A ring of 16 squares around 1/10 of a flux quantum

A B C D E
F ○ ○ ○ G
H ○ I J K
L M N · ·
O P · · ·

A flux f = 1/10 threads the hole ○, and the lettered unit squares are field-free, with Neumann walls. Bound the lowest eigenvalue λ₁ of the continuum magnetic Laplacian.

Bounds, including those on the difference between two levels, are rounded outwards (lower ones down, upper ones up). Gaps and that difference come from the printed bounds.

For an upper bound, let ψ have constant modulus, and let its phase change only across the strips from the hole to the outside: B, C, D, F, G, H and J of length 1; IN and MP of length 2; IJK of length 3. They cross at right angles in I and J, and add like resistors, to Σ1/length = 25/3, so λ₁ ≤ (π/5)²/(16×25/3) ≤ 0.00297.

From below, split ψ into its means on the squares and a remainder, which costs at least π². That gives 1/λ₁ ≤ 1/a + 1/π², where a is the lowest level of the squares' graph Laplacian, with the phase π/5 on LM and OP. Less 0.00179, that matrix has these Gaussian pivots:

square | neighbours | diagonal | pivot
A | B F | 1.99821 | 1.998
B | A C | 1.99821 | 1.498
C | B D | 1.99821 | 1.331
D | C E | 1.99821 | 1.247
E | D G | 1.99821 | 1.196
F | A H | 1.99821 | 1.162
G | E K | 1.99821 | 1.138
H | F L | 1.99821 | 1.119
I | J N | 1.99821 | 1.998
J | I K | 1.99821 | 1.498
K | G J | 1.99821 | 0.437
L | H M O | 2.99821 | 2.075
M | L N P | 2.99821 | 2.516
N | I M | 1.99821 | 0.646
O | L P | 1.99821 | 1.339
P | M O | 1.99821 | 4.4×10⁻⁵

All 16 are positive, so a > 0.00179 and λ₁ ≥ 0.00178. On Crouzeix–Raviart triangles of diameter h:

h | edges | Liu's bound | linear Ritz | gap/Ritz | time
1 | 111 | 0.00200 | 0.00247 | 19% | 30 ms
1/2 | 414 | 0.00211 | 0.00230 | 8.3% | 50 ms
1/4 | 1596 | 0.002163 | 0.002238 | 3.4% | 90 ms
1/8 | 6264 | 0.002184 | 0.002214 | 1.4% | 0.4 s

Given Liu's bound on a higher level, Lehmann–Goerisch with quartic elements encloses two.

f | graph bound | given | λ₁ | λ₂ | strips' bound
1/10 | 0.00178 | λ₃ ≥ 0.269 | 0.002198 to 0.002199 | 0.1708 to 0.1710 | 3π²/10000 ≤ 0.00297
1/5 | 0.00713 | λ₃ ≥ 0.309 | 0.008761 to 0.008762 | 0.1393 to 0.1394 | 3π²/2500 ≤ 0.0119
3/10 | 0.0158 | λ₃ ≥ 0.351 | 0.01954 to 0.01955 | 0.1089 to 0.1090 | 27π²/10000 ≤ 0.0267
2/5 | 0.0278 | λ₃ ≥ 0.388 | 0.03396 to 0.03397 | 0.08236 to 0.08237 | 3π²/625 ≤ 0.0474
9/20 | 0.0342 | λ₃ ≥ 0.401 | 0.04152 to 0.04154 | 0.07172 to 0.07173 | 243π²/40000 ≤ 0.0600
1/2 | 0.0382 | λ₃ ≥ 0.406 | 0.04570 to 0.04571 | 0.06651 to 0.06653 | 3π²/400 ≤ 0.0741

At f = 1/2 they avoid crossing by 0.0208 to 0.0209, and the lower quartic state has these probabilities, in percent and uncertified:

 3.3  1.5  0.2  0.2  1.1
 5.4    ○    ○    ○  2.8
 8.4    ○  9.2  7.0  4.8
10.8 11.1 10.4    ·    ·
11.9 11.9    ·    ·    ·